First stop band for sound in a laminate of three layers

Longitudinal waves cross an infinite laminate of period 1, obeying −(p u′)′ = λ w u with λ = (2πν)². Its layers have thicknesses d = 0.3, 0.4 and 0.3, moduli p = 4, 1 and 20, and densities w = 2, 12 and 8. Bound the frequencies ν₁ and ν₂ at the edges of the first gap.

Bounds are rounded outwards (lower ones down, upper ones up). Percentages come from the printed numbers, and those after “at least” are rounded down.

The edges are the two lowest antiperiodic eigenvalues λⱼ = 1/xⱼ, and by Hadamard's theorem the period's transfer matrix has (2 + tr T)/4 = Π(1 − λxⱼ). A layer with r = d/p, m = wd and φ² = λrm multiplies (u, pu′) by [[cos φ, r sin φ/φ], [−λm sin φ/φ, cos φ]]. The running product T is a power series with exact rational coefficients, shown here cut short and rounded:

through layer | r | m | T₁₁ | T₁₂ | T₂₁ | T₂₂
1 | 0.075 | 0.6 | 1 − 0.0225λ + 8.4375×10⁻⁵λ² | 0.075 − 0.0005625λ | −0.6λ + 0.0045λ² | 1 − 0.0225λ + 8.4375×10⁻⁵λ²
2 | 0.4 | 4.8 | 1 − 1.2225λ + 0.25388λ² | 0.475 − 0.20956λ | −5.4λ + 2.2245λ² | 1 − 1.3425λ + 0.29318λ²
3 | 0.015 | 2.4 | 1 − 1.3215λ + 0.30980λ² | 0.49 − 0.23834λ | −7.8λ + 5.2701λ² | 1 − 2.5005λ + 0.82719λ²

The full, unrounded product has
(2 + tr T)/4 ≈ 1 − 0.9555 λ + 0.2842476 λ² − 0.03236226 λ³ + 0.001922089 λ⁴ − 6.991434×10⁻⁵ λ⁵ + …

The xⱼ are the Green's operator's eigenvalues, all positive, and Newton's identities give its traces sₙ = Σ xⱼⁿ:
s₁ = Σr Σm/4 = 0.49×7.8/4 = 0.9555
s₂ ≈ 0.9555 s₁ − 0.2842476 × 2 ≈ 0.3444851
s₃ ≈ 0.9555 s₂ − 0.2842476 s₁ + 0.03236226 × 3 ≈ 0.1546437
s₄ ≈ 0.9555 s₃ − 0.2842476 s₂ + 0.03236226 s₁ − 0.001922089 × 4 ≈ 0.07307678
s₅ ≈ 0.9555 s₄ − 0.2842476 s₃ + 0.03236226 s₂ − 0.001922089 s₁ + 6.991434×10⁻⁵ × 5 ≈ 0.03552909

Since x₁ ≤ s₁, ν₁ ≥ 0.162 (Lyapunov, Krein). The ratio sₙ/sₙ₋₁ bounds x₁ from below, being a weighted mean of the xⱼ. Likewise the roots of (s₃ − xs₂)(s₅ − xs₄) = (s₄ − xs₃)² are Ritz values, and bound x₁ and x₂ from below. From these s₂ to s₅, x² − 0.745225x + 0.122408 ≈ 0, so x₁ ≥ 0.50080 and x₂ ≥ 0.244. Each leaves less of s₅ for the other: x₁⁵ + x₂⁵ ≤ s₅, with x₂ ≤ x₁, gives x₁ ≤ 0.51048 and x₂ ≤ 0.332. The exact traces confirm all four. Without rounding, in terms of ν = 1/(2π√x), and ending at other traces, against a true gap of about 0.07255 (uncertified, from the roots of 2 + tr T):

last trace | ν₁ | ν₂ | share of the gap proved
1 | ≥ 0.162 | ≥ 0.230 | none
2 | [0.207, 0.266] | ≥ 0.247 | none
3 | [0.217, 0.238] | ≥ 0.251 | 17.9%
4 | [0.2207, 0.2301] | [0.258, 0.530] | 38.5%
5 | [0.2227, 0.2249] | [0.276, 0.322] | 70.4%
6 | [0.22342, 0.22366] | [0.2911, 0.2997] | 93.0%
7 | [0.223502, 0.223524] | [0.2952, 0.2967] | 98.8%
8 | [0.2235098, 0.2235118] | [0.29592, 0.29616] | 99.8%
9 | [0.2235105, 0.2235107] | [0.296041, 0.296080] | 99.97%

Nine traces take 32 ms and forbid 0.2235107 < ν < 0.296041, a band 28% as wide as its central frequency. By their upper bounds, the two edges supply at least 53% and 30% of s₁, and 84% and 15% of s₃. The travel time is Σ√(rm) ≈ 0.2121 + 1.386 + 0.1897, so Bragg's condition gives ν ≈ 0.280, inside the gap.